Weighted Anderson clusters for a spin-½ Heisenberg strip with five sites, one triangle and one square per cell

Each cell n ∈ ℤ has spins aₙ, bₙ, cₙ, dₙ and fₙ of length ½ (ħ = 1), and

H = Σₙ [aₙ·bₙ + aₙ·cₙ + aₙ·dₙ + bₙ·fₙ + cₙ·dₙ + cₙ·aₙ₊₁ + dₙ·bₙ₊₁ + fₙ·aₙ₊₁].

Bound the ground-state energy per cell, e, by sharing each coupling among its copies in a finite cluster, equally and then optimally.

Gaps come from the printed, rounded bounds.

If the translates of K add up to H, then e is at least K's lowest level. All bounds are verified and rounded outwards. On the consecutive sites a₁, b₁, c₁, d₁, f₁, a₂, b₂ (written a₁…b₂), equal shares give

K = (1/2) (a₁·b₁ + a₂·b₂) + a₁·c₁ + a₁·d₁ + b₁·f₁ + c₁·d₁ + c₁·a₂ + d₁·b₂ + f₁·a₂.

The sectors of K begin at −2.81202 for total spin ½ (14 multiplets), −1.952 for 3/2 (14), −0.300 for 5/2 (6) and 2 for 7/2 (1). So e ≥ −2.813.

On c₁…a₃, equal shares give

K = a₂·b₂ + a₂·c₂ + a₂·d₂ + b₂·f₂ + (1/2) (c₁·d₁ + c₂·d₂ + c₁·a₂ + c₂·a₃ + f₁·a₂ + f₂·a₃) + d₁·b₂.

The sectors of K begin at −2.737 for total spin ½ (42 multiplets), −2.545 for 3/2 (48), −1.911 for 5/2 (27), −0.615 for 7/2 (8) and 2 for 9/2 (1). So e ≥ −2.737.

The lowest multiplet has ⟨c₁·d₁⟩ = −0.56 and ⟨c₂·d₂⟩ = −0.10; ⟨c₁·a₂⟩ = −0.27 and ⟨c₂·a₃⟩ = −0.69; ⟨f₁·a₂⟩ = −0.29 and ⟨f₂·a₃⟩ = −0.15. To first order, moving part of a positive coupling to a copy with a higher mean raises the level, though the joint optimum need not follow this for every copy. Optimizing and rounding gives

K = a₂·b₂ + a₂·c₂ + a₂·d₂ + b₂·f₂ + 0.5 c₁·d₁ + 0.5 c₂·d₂ + 0.85 c₁·a₂ + 0.15 c₂·a₃ + d₁·b₂ + 0.65 f₁·a₂ + 0.35 f₂·a₃.

The sectors of K begin at −2.652 for total spin ½, −2.628 for 3/2, −2.144 for 5/2, −0.834 for 7/2 and 2 for 9/2. So e ≥ −2.652. This cluster's −2.650 in the table below uses the shares before rounding.

Matrix-product states of bond dimension χ give e ≤ −2.125 (χ = 2), −2.342 (χ = 4), −2.491 (χ = 8), −2.507 (χ = 16), −2.510 (χ = 32) and −2.511 (χ = 48). For 12 of the 30 clusters tried, picked by their results, the table has the lower bound with equal shares, that level's total spin, and the bound with optimized shares. A gap is the distance to −2.511 as a fraction of |e| ≈ 2.511.

cluster | spins | states | equal shares | total spin | gap | optimized | gap | time
a₁…b₂ | 7 | 128 | −2.813 | ½ | 12% | −2.808 | 12% | 0.03 s
c₁…f₂ | 8 | 256 | −2.763 | 0 | 10% | −2.754 | 9.7% | 0.03 s
c₁…a₃ | 9 | 512 | −2.737 | ½ | 9.0% | −2.650 | 5.5% | 0.06 s
a₁…f₂ | 10 | 1024 | −2.868 | 0 | 14% | −2.636 | 5.0% | 0.1 s
b₁…a₃ | 10 | 1024 | −2.865 | 0 | 14% | −2.650 | 5.5% | 0.1 s
c₁…b₃ | 10 | 1024 | −2.800 | 0 | 12% | −2.617 | 4.2% | 0.2 s
d₁…c₃ | 10 | 1024 | −2.955 | 1 | 18% | −2.675 | 6.5% | 0.2 s
f₁…d₃ | 10 | 1024 | −3.208 | 0 | 28% | −2.764 | 10% | 0.1 s
a₁…a₃ | 11 | 2048 | −2.743 | ½ | 9.2% | −2.580 | 2.7% | 0.2 s
a₁…b₃ | 12 | 4096 | −2.719 | 0 | 8.3% | −2.575 | 2.5% | 0.4 s
c₁…f₃ | 13 | 8192 | −2.640 | ½ | 5.1% | −2.572 | 2.4% | 0.6 s
c₁…a₄ | 14 | 16384 | −2.639 | 0 | 5.1% | −2.558 | 1.9% | 2 s

So −2.558 ≤ e ≤ −2.511. The lower bound comes from the row c₁…a₄, by a separate certificate that is not printed. Optimized, c₁…b₃ already beats the −2.639 of 14 spins with equal shares. The cluster f₁…d₃, which cuts b₁·f₁, c₁·a₂, d₁·b₂ on the left and b₃·f₃, c₃·a₄, d₃·b₄ on the right, leaves an optimized gap of 0.253, which is 2.4 times the 0.106 of c₁…b₃, which cuts a₁·c₁, a₁·d₁, b₁·f₁ on the left and a₃·c₃, a₃·d₃, b₃·f₃ on the right.

On c₁…a₄, the rounded shares below, listed from left to right, prove e ≥ −2.560. This cluster's −2.558 in the table above uses the shares before rounding. At the optimum, some state of the lowest level gives all copies of a term one mean. The means are uncertified.

term | copies' means at equal shares | new shares | common mean at the optimum | trial state
aₙ·bₙ | −0.31, −0.33 | 0.24, 0.76 | −0.332 | −0.333
aₙ·cₙ | 0.02, 0.08 | 0.69, 0.31 | 0.067 | 0.064
aₙ·dₙ | −0.13, −0.39 | 0.56, 0.44 | −0.188 | −0.160
bₙ·fₙ | −0.51, −0.43 | 0.47, 0.53 | −0.439 | −0.430
cₙ·dₙ | −0.57, −0.50, −0.35 | 0.07, 0.84, 0.09 | −0.492 | −0.497
cₙ·aₙ₊₁ | −0.33, −0.40, −0.58 | 0.04, 0.92, 0.04 | −0.436 | −0.436
dₙ·bₙ₊₁ | −0.36, −0.40 | 0.29, 0.71 | −0.384 | −0.377
fₙ·aₙ₊₁ | −0.53, −0.18, −0.34 | 0.01, 0.81, 0.18 | −0.353 | −0.342

Periodic rings have the uncertified energies per cell −2.5875 for 2 cells (below [−2.558, −2.511]) and −2.4574 for 3 (above).

With coupling J on fₙ·aₙ₊₁, the cluster c₁…a₃ has these rounded best shares. The upper bounds use χ ≤ 16.

J | equal-share bound | shares of cₙ·dₙ | cₙ·aₙ₊₁ | fₙ·aₙ₊₁ | e ≥ | e ≤
0.25 | −2.656 | 0.4, 0.6 | 0.9, 0.1 | 0.2, 0.05 | −2.458 | −2.326
0.5 | −2.666 | 0.4, 0.6 | 0.9, 0.1 | 0.3, 0.2 | −2.505 | −2.369
1.5 | −2.891 | 0.55, 0.45 | 0.8, 0.2 | 0.9, 0.6 | −2.857 | −2.709
2 | −3.126 | 0.6, 0.4 | 0.7, 0.3 | 1.2, 0.8 | −3.105 | −2.961